Frustrating spins 3/2 on a centred triangle

All 4 sites have spin s = 3/2. H = Σ J Sᵢ·Sⱼ over 6 bonds:
J = 3 on 2–4, 3–4
J = 1 on 1–4
J = x on 1–2, 1–3, 2–3
As x rises from 0, bound the first point x* at which the ground state's total spin changes.

Bounds are rounded outwards (lower ones down, upper ones up), and the intercepts and slopes of the states' lines are rounded up. Percentages come from the printed bounds.

Write H = A + xB. For x ≤ 0, Lieb–Mattis applies to the sublattices {1,2,3} and {4}, of spins 3×3/2 = 9/2 and 3/2, so S = 3. Let E be the lowest energy with S = 3, and F that of the other 6 sectors. Certified diagonalization (<0.1 s) gives, at x = 0:
S | multiplets | energy ≥ | slope ⟨B⟩ ≤
0 | 4 | −15.751 | −3.749
1 | 9 | −16.593 | −1.711
2 | 11 | −18.010 | 1.811
3 | 10 | −19.773 | 6.501
4 | 6 | −10.716 | 6.423
5 | 3 | 1.091 | 6.519
6 | 1 | 15.749 | 6.751

Split B into solvable pieces, with S(…) summing spins:
  0.5 S(1,2,3)² ≥ 0.5×(1/2)×(3/2) = 0.375
Subtract the squares' s(s+1) terms, 1.5×3.75 = 5.625. So B ≥ 0.375 − 5.625 = −5.25. By Weyl, F ≥ −18.01 − 5.25x while E's state at x = 0 gives E ≤ −19.772 + 6.501x, so x* ≥ 1.762/11.751 ≥ 0.149.

E and F are concave, so they lie above their chords and below their states' lines ⟨A⟩ + x⟨B⟩. The spin holds while one of E's lines is under F's chords, and has changed once one of F's lines is under E's chords. A coarse scan first finds the spin changed at x = 0.5, so start there.
x = 0.5: E ≥ −16.563 with line −19.721 + 6.318x, and F ≥ −17.626 (S = 0) with line −15.749 − 3.749x.
  −19.721 + 6.318x minus F's chord is −1.711 at 0 and 1.064 at 0.5, so x* ≥ 0.5×1.711/2.775 ≥ 0.308.
  S = 2's line from x = 0, −18.009 + 1.811x, minus E's chord is 1.764 at 0 and −0.5405 at 0.5, so x* ≤ 0.5×1.764/2.3045 ≤ 0.383.
x = 0.35: E ≥ −17.516 with line −19.751 + 6.39x, and F ≥ −17.403 (S = 2) with line −17.978 + 1.646x.
  [0, 0.35] is safe: at worst, at 0.35, −17.514 < −17.403.
  −19.751 + 6.39x minus F's chord is −0.1115 at 0.35 and 1.07 at 0.5, so x* ≥ 0.35 + 0.15×0.1115/1.1815 ≥ 0.364.
  −17.978 + 1.646x minus E's chord is 0.1141 at 0.35 and −0.592 at 0.5, so x* ≤ 0.35 + 0.15×0.1141/0.7061 ≤ 0.375.
x = 0.38: E ≥ −17.3239 with line −19.7468 + 6.3764x, and F ≥ −17.3539 (S = 2) with line −17.9724 + 1.6281x.
  −19.7468 + 6.3764x minus F's chord is −0.11206 at 0.35 and 0.030132 at 0.38, so x* ≥ 0.35 + 0.03×0.11206/0.142192 ≥ 0.3736.
  −17.9724 + 1.6281x minus E's chord is 0.113435 at 0.35 and −0.029822 at 0.38, so x* ≤ 0.35 + 0.03×0.113435/0.143257 ≤ 0.3738.

So 0.3736 ≤ x* ≤ 0.3738. The width is 0.054% of the lower end, and Weyl's bound reached 40% of that end. To first order in x, S = 2 would cross at (−18.01 + 19.773)/(6.501 − 1.811) ≈ 0.376. Classical spins start to cant near 0.429. Further diagonalization finds a ground state with S = 2 at x = 0.375; S = 0 at x = 0.5, 1, 1.5, 2, 3 and 5; S = 1 at x = 10.